Coupled CH₃ and CD₃ tops in chloro(dimethyl)silane

In chloro(dimethyl)silane (SMILES C[SiH](C)Cl), top 1 is a CH₃ on Si and top 2 a CD₃ on Si. Let φᵢ be top i's angle from the potential's minimum, right-handed about the bond that points out to it. With pᵢ = −i∂/∂φᵢ, yᵢ = 1 − cos 3φᵢ and sᵢ = sin 3φᵢ, the model on the torus is, in cm⁻¹,

H = 5.36p₁² + 2.74p₂² − 0.07p₁p₂ + 293y₁ + 293y₂ + 24y₁y₂ − 24s₁s₂.

The potential was fitted to MP2/def2-TZVP energies of relaxed structures (rms error 2 cm⁻¹), and the kinetic terms come from the moments of inertia; the rounded numbers define H. Each pᵢ is conserved modulo 3. Let E(σ₁,σ₂) be the lowest level with pᵢ ≡ σᵢ, and bound E(0,0), E(1,0), E(0,1), E(1,1) and E(1,−1) well enough to order them. All claims are about this model, not about experiment.

Bounds, including derived ones and the separated tops' levels, are rounded outwards (lower ones down, upper ones up), unless marked ≈. The percentage comes from the printed numbers.

First separate the tops, using −0.07p₁p₂ ≥ −0.035(p₁² + p₂²), 24y₁y₂ ≥ 0 and −24s₁s₂ ≥ −12(s₁² + s₂²). Then H ≥ h₁ + h₂, with h₁ = 5.325p₁² + 293y₁ − 12s₁² and h₂ = 2.705p₂² + 293y₂ − 12s₂². Plane waves with a bounded tail give their two lowest levels from below: h₁ has 77.893 and 228.282 for σ = 0, and 77.894 and 228.227 for σ = ±1; h₂ has 56.037 and 165.527 for σ = 0, and 56.037 and 165.526 for σ = ±1. The sum of the two tops' lowest levels bounds a sector's lowest level. The smaller sum with one top excited, β, bounds its next level.

sector | separable bound | β
(0,0) | 133.93 | 243.42
(1,0) | 133.931 | 243.421
(0,1) | 133.93 | 243.419
(1,1) | 133.931 | 243.42
(1,−1) | 133.931 | 243.42

Against the upper bound E(0,0) ≤ 139.737907 found below, this is 5.81 too low (4.2% of E(0,0), in 300 ms), whereas the product state closest to the last Ritz vector below gives E(0,0) ≤ 139.803, 0.065 higher. Switching on one coupling at a time (uncertified), −0.07p₁p₂ moves the level by −0.0014 and leaves a slack of 0.62; 24y₁y₂ moves the level by 0.35 and leaves a slack of 0.35; −24s₁s₂ moves the level by −0.085 and leaves a slack of 4.8.

In waves with pᵢ = σᵢ + 3kᵢ, the diagonal is the kinetic energy plus 610, and the elements for a step in (p₁, p₂) are −158.5 for ±(3, 0), −158.5 for ±(0, 3) and 12 for ±(3, 3). Keep |kᵢ| ≤ M. The Ritz vector's mean and variance, evaluated exactly, go into Temple's inequality with β. In the table it first beats the separable bound at M = 3, where it is 140.356 − 376.81/(243.42 − 140.356) ≈ 136.70 for E(0,0). Differences between sectors are taken before the levels' bounds are rounded.

M | E(0,0) | E(1,0) − E(0,0) | E(0,1) − E(0,0) | E(1,1) − E(1,−1) | time
1 | [−380, 209] | [−656, 592] | [−627, 591] | [−710, 711] | 8 ms
2 | [110, 149] | [−41, 39] | [−39, 39] | [−44, 44] | 20 ms
3 | [136.6, 140.4] | [−4.1, 3.8] | [−4.2, 3.9] | [−4.9, 4.9] | 30 ms
4 | [139.55, 139.77] | [−0.23, 0.21] | [−0.29, 0.22] | [−0.32, 0.32] | 100 ms
5 | [139.7322, 139.7385] | [−0.006, 0.008] | [−0.011, 0.007] | [−0.012, 0.012] | 80 ms
6 | [139.73780, 139.73792] | [0.00106, 0.00130] | [−0.00023, 0.00013] | [−0.00024, 0.00024] | 100 ms
7 | [139.737905, 139.737908] | [0.0011806, 0.0011831] | [0.9×10⁻⁶, 5.1×10⁻⁶] | [−3.0×10⁻⁶, 3.0×10⁻⁶] | 100 ms
8 | [139.737906, 139.737907] | [0.0011817, 0.0011819] | [3.733×10⁻⁶, 3.765×10⁻⁶] | [−2.4×10⁻⁸, 2.4×10⁻⁸] | 200 ms
9 | [139.737906, 139.737907] | [0.0011818, 0.0011819] | [3.7553×10⁻⁶, 3.7556×10⁻⁶] | [−1.4×10⁻¹⁰, 1.0×10⁻¹⁰] | 300 ms
10 | [139.737906, 139.737907] | [0.0011818, 0.0011819] | [3.7554×10⁻⁶, 3.7555×10⁻⁶] | [−1.782×10⁻¹¹, −1.701×10⁻¹¹] | 400 ms
11 | [139.737906, 139.737907] | [0.0011818, 0.0011819] | [3.7554×10⁻⁶, 3.7555×10⁻⁶] | [−1.7416×10⁻¹¹, −1.7414×10⁻¹¹] | 500 ms

The sign of E(1,0) − E(0,0) is fixed at M = 6, the sign of E(0,1) − E(0,0) is fixed at M = 7 and the sign of E(1,1) − E(1,−1) is fixed at M = 10. The last row's bounds also put E(1,0) − E(0,1) in [0.0011780, 0.0011781] and E(1,1) − E(1,0) in [3.7555×10⁻⁶, 3.7556×10⁻⁶], so the order in chloro(dimethyl)silane is E(0,0) < E(0,1) < E(1,0) < E(1,1) < E(1,−1). The splitting E(1,0) − E(0,0) is 35.429 to 35.433 MHz. For independent tops the splittings would add; here the mean of E(1,±1) departs from that by an amount in [5.24×10⁻¹¹, 5.25×10⁻¹¹]. Alone, and uncertified, −0.07p₁p₂ would make E(1,1) − E(1,−1) equal to −1.8×10⁻¹¹, and −24s₁s₂ to 1.2×10⁻¹³.

Gaps and ratios use the printed bounds unless stated. Intermediate decimals and uncertified values are each rounded from full precision. The conclusions use the row M = 11.